Two bosons and an impurity in a one-dimensional trap

Two identical bosons A of mass 1 and an atom B of mass 1 move on a continuous line, each in a harmonic trap with ħ = ω = 1. Pairs repel by gδ(x − x′), with g(AA) = 10 and g(AB) = 10. E is the lowest level of even parity of the internal motion, without the centre of mass's ½.

Bounds are rounded outwards (lower ones down, upper ones up). Gaps come from the printed numbers.

In mass-scaled coordinates this is a plane oscillator, where a pair of reduced mass μ makes a δ line of strength γ = g√μ: 10√(1/2) = 7.0711 for AA and 10√(1/2) = 7.0711 for AB. Each ordering fills a wedge of angle φ, with cos²φ = (1/2) × (1/2)/1² = 1/4 (60.00°) for AAB and cos²φ = (1/2) × (1/2)/1² = 1/4 (60.00°) for ABA. Free levels are 1, 3, 3, 5, 5, 5, 7, 7, …, and hard cores on all three pairs give 1 + 180°/60.00° in AAB, so 1 ≤ E ≤ 4.

In the free state with (0, 0) quanta along and across AA, √π V = 7.0711 + 2 × 7.0711 ≈ 21.213, so first order estimates 1 + 21.213/√π = 12.968, beyond even the hard-core value.

Weinstein weakens each line by letting it act on only n Hermite modes. With G their free resolvent, each negative eigenvalue of 1/γ + G(ε) is a level lifted above ε. Take ε = 2.42 and the mode exp(−x²/2), which leaves 1.92 for the motion across. On one line G = Γ(−0.71)/2Γ(−0.21) = 0.3900. Between lines √π G = Σⱼ C(2j, j) 4⁻ʲ cos²ʲφ/(2j + 1 − ε):
AA and AB: −1/1.42 + (1/8)/0.58 + (3/128)/2.58 + (5/1024)/4.58 + 0.00107/6.58 + …, so the whole series gives G = −0.2699
AB and the other AB: −1/1.42 + (1/8)/0.58 + (3/128)/2.58 + (5/1024)/4.58 + 0.00107/6.58 + …, so G = −0.2699.
On AA and the normalized sum of the AB modes (whose coupling to AA gains √2), 1/γ + G = [[0.1414 + 0.3900, −0.3817], [−0.3817, 0.1414 + 0.3900 − 0.2699]], with eigenvalues −0.0084 and 0.801. Of one free level under 2.42, none can stay, so E ≥ 2.42. At 2.47, [[0.593, −0.346], [−0.346, 0.349]] lifts zero of one, too few.

Rayleigh–Ritz with polynomials in each wedge's polar coordinates gives upper bounds. Gaps are relative to the shift from 1, about 2.50.
n | trial functions | lower | upper | gap | time
1 | hard cores | 2.42 | 4.00 | 63% | 80 ms
2 | 15 | 3.470 | 3.526 | 2.2% | 90 ms
4 | 45 | 3.5012 | 3.5038 | 0.10% | 0.10 s
8 | 91 | 3.50326 | 3.50372 | 0.018% | 0.14 s
16 | 191 | 3.50360 | 3.50372 | 0.0048% | 0.27 s
32 | 305 | 3.503686 | 3.503718 | 0.0013% | 0.59 s
So 3.503686 ≤ E ≤ 3.503718. Eight modes give 2.376 without AA (whose trial ⟨V⟩ is 0.149) and 1.850 without AB (whose trial ⟨V⟩ is 0.298).

The same methods enclose the other low levels of this symmetry.
level | free | bounds (lower at n = 8) | all cores hard
second | 3 | [3.871366, 3.871367] | 1 + 180°/60.00° ≈ 4.000 in ABA
third | 3 | [5.4124, 5.4145] | 3 + 180°/60.00° ≈ 6.000 in AAB
fourth | 5 | [5.846566, 5.846567] | 3 + 180°/60.00° ≈ 6.000 in ABA
fifth | 5 | [6.514464, 6.514465] | 1 + 360°/60.00° ≈ 7.000 in AAB
sixth | 5 | [7.3331, 7.3392] | 5 + 180°/60.00° ≈ 8.000 in AAB

Scaling all couplings:
g(AA), g(AB) | lower at n = 16 | upper
1, 1 | 1.88880 | 1.88901
5, 5 | 3.11031 | 3.11063
20, 20 | 3.740060 | 3.740089
100, 100 | 3.9464645 | 3.9464657